How many s, p, d, f and g electrons does Au⁷⁺ have?

The gold ion Au⁷⁺ has 72 electrons and a fixed nucleus, with H = Σᵢ(−½∇ᵢ² − 79/rᵢ) + W (continuum, nonrelativistic, atomic units), where W sums 1/rᵢⱼ over 2556 pairs. Let n count the electrons with orbital angular momentum l. Bound ⟨n⟩ in an exact ground state, of energy E.

Bounds are rounded outwards (lower ones down, upper ones up). The gap and percentages come from the printed numbers.

The Hartree–Fock determinant [Xe] 4f¹⁴ 5d⁴ ⁵D gives E ≤ −17852. So for any number t, a lower bound L on H + tn gives, in the ground state, t⟨n⟩ ≥ L − E ≥ L + 17852. Smearing the 72 electrons to Gaussians of width s lowers their repulsion, and their difference from a screening charge (charges q shaped like exp(−r²/a²)) has a positive Coulomb energy. Dropping that square gives Onsager's inequality W ≥ Σᵢu(rᵢ) − D, with u(r) = maxₛ[Σq erf(r/√(a² + s²))/r − 1/(√(2π)s)] and D = ΣΣqq′/√(π(a² + a′²)). That leaves independent electrons, whose lowest levels we add up. At t = 0, (q, a) = (3.7, 0.027), (14.7, 0.099), (32.3, 0.31), (20.8, 0.78) gives D ≤ 6768.04 (the unrounded sum of self-energies near 202, 871, 1343, 221 and cross terms near 598, 433, 111, 1646, 439, 903). At a few radii, with one term for each Gaussian and the smeared electron's self-energy last, adding the terms as rounded:

r | best s | u(r) | screened charge 79 − ru
0.01 | 0.014 | 132 + 165 + 117 + 30 − 28 = 416 | 74.8
0.03 | 0.018 | 100 + 160 + 117 + 30 − 22 = 385 | 67.5
0.1 | 0.038 | 36.9 + 120.2 + 112.8 + 29.9 − 10.5 = 289.3 | 50.1
0.3 | 0.090 | 12.3 + 48.9 + 87.3 + 28.5 − 4.4 = 172.6 | 27.2
1 | 0.32 | 3.70 + 14.70 + 32.25 + 18.86 − 1.25 = 68.26 | 10.7
3 | 1.2 | 1.23 + 4.90 + 10.76 + 6.91 − 0.33 = 23.47 | 8.6

Lower bounds on the filled levels of −½∇² − 79/r + u are 1s² −2718.01, 2s² −462.43, 2p⁶ −446.52, 3s² −113.60, 3p⁶ −105.73, 3d¹⁰ −90.64, 4s² −28.45, 4p⁶ −24.96, 4d¹⁰ −18.42, 4f¹⁴ −9.56, 5s² −8.05, 5p⁶ −6.83, 5d⁴ −4.76, so E ≥ −11408.80 − 6768.04 ≥ −18177. That gap, 325 or 1.8% of the upper bound's size, gets divided by t, so t can't be small, while a large t distorts the atom.

The term tn shifts every level of one l by t, so t > 0 bounds the count from below and t < 0 from above. Each time the screening is refitted and the levels are refilled. An l that the determinant leaves empty is only lowered. The table has the best t tried from a round series, and, if that gives information, a smaller and a larger one.

l | t | L | count
s | 150 | −17300 | ≥ 3.6
s | 300 | −16700 | ≥ 3.8
s | 700 | −15557 | ≥ 3.2
s | −15 | −18419 | ≤ 37.8
s | −30 | −18800 | ≤ 31.6
s | −70 | −20294 | ≤ 34.9
p | 50 | −17421 | ≥ 8.6
p | 100 | −16821 | ≥ 10.3
p | 200 | −16144 | ≥ 8.5
p | −15 | −18626 | ≤ 51.6
p | −30 | −19234 | ≤ 46.1
p | −70 | −21278 | ≤ 49.0
d | 50 | −17482 | ≥ 7.4
d | 100 | −16987 | ≥ 8.6
d | 200 | −16892 | ≥ 4.8
d | −20 | −18871 | ≤ 51.0
d | −50 | −20303 | ≤ 49.1
d | −100 | −23002 | ≤ 51.5
f | 3000 | −18042 | ≥ −0.1 (no information)
f | −15 | −18519 | ≤ 44.5
f | −30 | −18994 | ≤ 38.1
f | −70 | −20702 | ≤ 40.8
g | −15 | −18298 | ≤ 29.8
g | −30 | −18656 | ≤ 26.8
g | −70 | −20221 | ≤ 33.9

With the s levels lowered by 30, (q, a) = (4.2, 0.029), (17.4, 0.11), (31, 0.36), (15.8, 3.7) gives D ≤ 5433.85 and, per electron, the lower bounds 1s² −2771.85, 2s² −516.28, 2p⁶ −470.22, 3s² −167.44, 3p⁶ −129.58, 3d¹⁰ −114.55, 4s² −78.92, 5s² −52.49, 4p⁶ −45.42, 6s² −42.12, 4d¹⁰ −38.93, 7s² −37.01, 8s² −34.23, 9s² −32.68, 10s² −31.81, 11s² −31.31, 12s² −31.00, 13s² −30.79, 14s² −30.64, 15s² −30.53, 4f² −30.45, 16s² −30.45, so H + tn ≥ −13366.12 − 5433.85 ≥ −18800. Compared with t = 0, the filling has 2 more in 6s, 2 more in 7s, 2 more in 8s, 2 more in 9s, 2 more in 10s, 2 more in 11s, 2 more in 12s, 2 more in 13s, 2 more in 14s, 2 more in 15s and 2 more in 16s, with 12 fewer in 4f, 6 fewer in 5p and 4 fewer in 5d. Hence the s count is ≤ (−18800 + 17852)/(−30) ≤ 31.6.

With the d levels raised by 100, (q, a) = (3.3, 0.025), (10.9, 0.085), (27.5, 0.25), (29.5, 0.83) gives D ≤ 6126.27 and, per electron, the lower bounds 1s² −2733.08, 2s² −477.99, 2p⁶ −462.32, 3s² −125.77, 3p⁶ −118.19, 4s² −36.73, 4p⁶ −33.25, 4f¹⁴ −17.94, 5s² −11.20, 5p⁶ −9.77, 6s² −4.29, 5f¹⁴ −4.17, 3d⁸ −3.91, so H + tn ≥ −10860.12 − 6126.27 ≥ −16987. Compared with t = 0, the filling has 14 more in 5f and 2 more in 6s, with 2 fewer in 3d, 10 fewer in 4d and 4 fewer in 5d. Hence the d count is ≥ (−16987 + 17852)/100 ≥ 8.6.

With the g levels lowered by 30, (q, a) = (4.3, 0.029), (17.5, 0.11), (28.4, 0.37), (20.7, 1.3) gives D ≤ 5818.07 and, per electron, the lower bounds 1s² −2735.17, 2s² −481.13, 2p⁶ −464.87, 3s² −132.24, 3p⁶ −124.41, 3d¹⁰ −109.56, 4s² −42.18, 4p⁶ −38.68, 5g¹⁸ −34.17, 4d¹⁰ −32.26, 6g⁸ −31.89, so H + tn ≥ −12837.58 − 5818.07 ≥ −18656. Compared with t = 0, the filling has 18 more in 5g and 8 more in 6g, with 14 fewer in 4f, 2 fewer in 5s, 6 fewer in 5p and 4 fewer in 5d. Hence the g count is ≤ (−18656 + 17852)/(−30) ≤ 26.8.

Taking the best rows, and that each count lies between 0 and 72:

l | determinant | certified
s | 2 + 2 + 2 + 2 + 2 | 3.8 to 31.6
p | 6 + 6 + 6 + 6 | 10.3 to 46.1
d | 10 + 10 + 4 | 8.6 to 49.1
f | 14 | 0.0 to 38.1
g | 0 | 0.0 to 26.8

The lower bounds account for 22.7 of the 72 electrons, or 32%. The table shows a positive mean count for s, p and d, and leaves that open for f and g.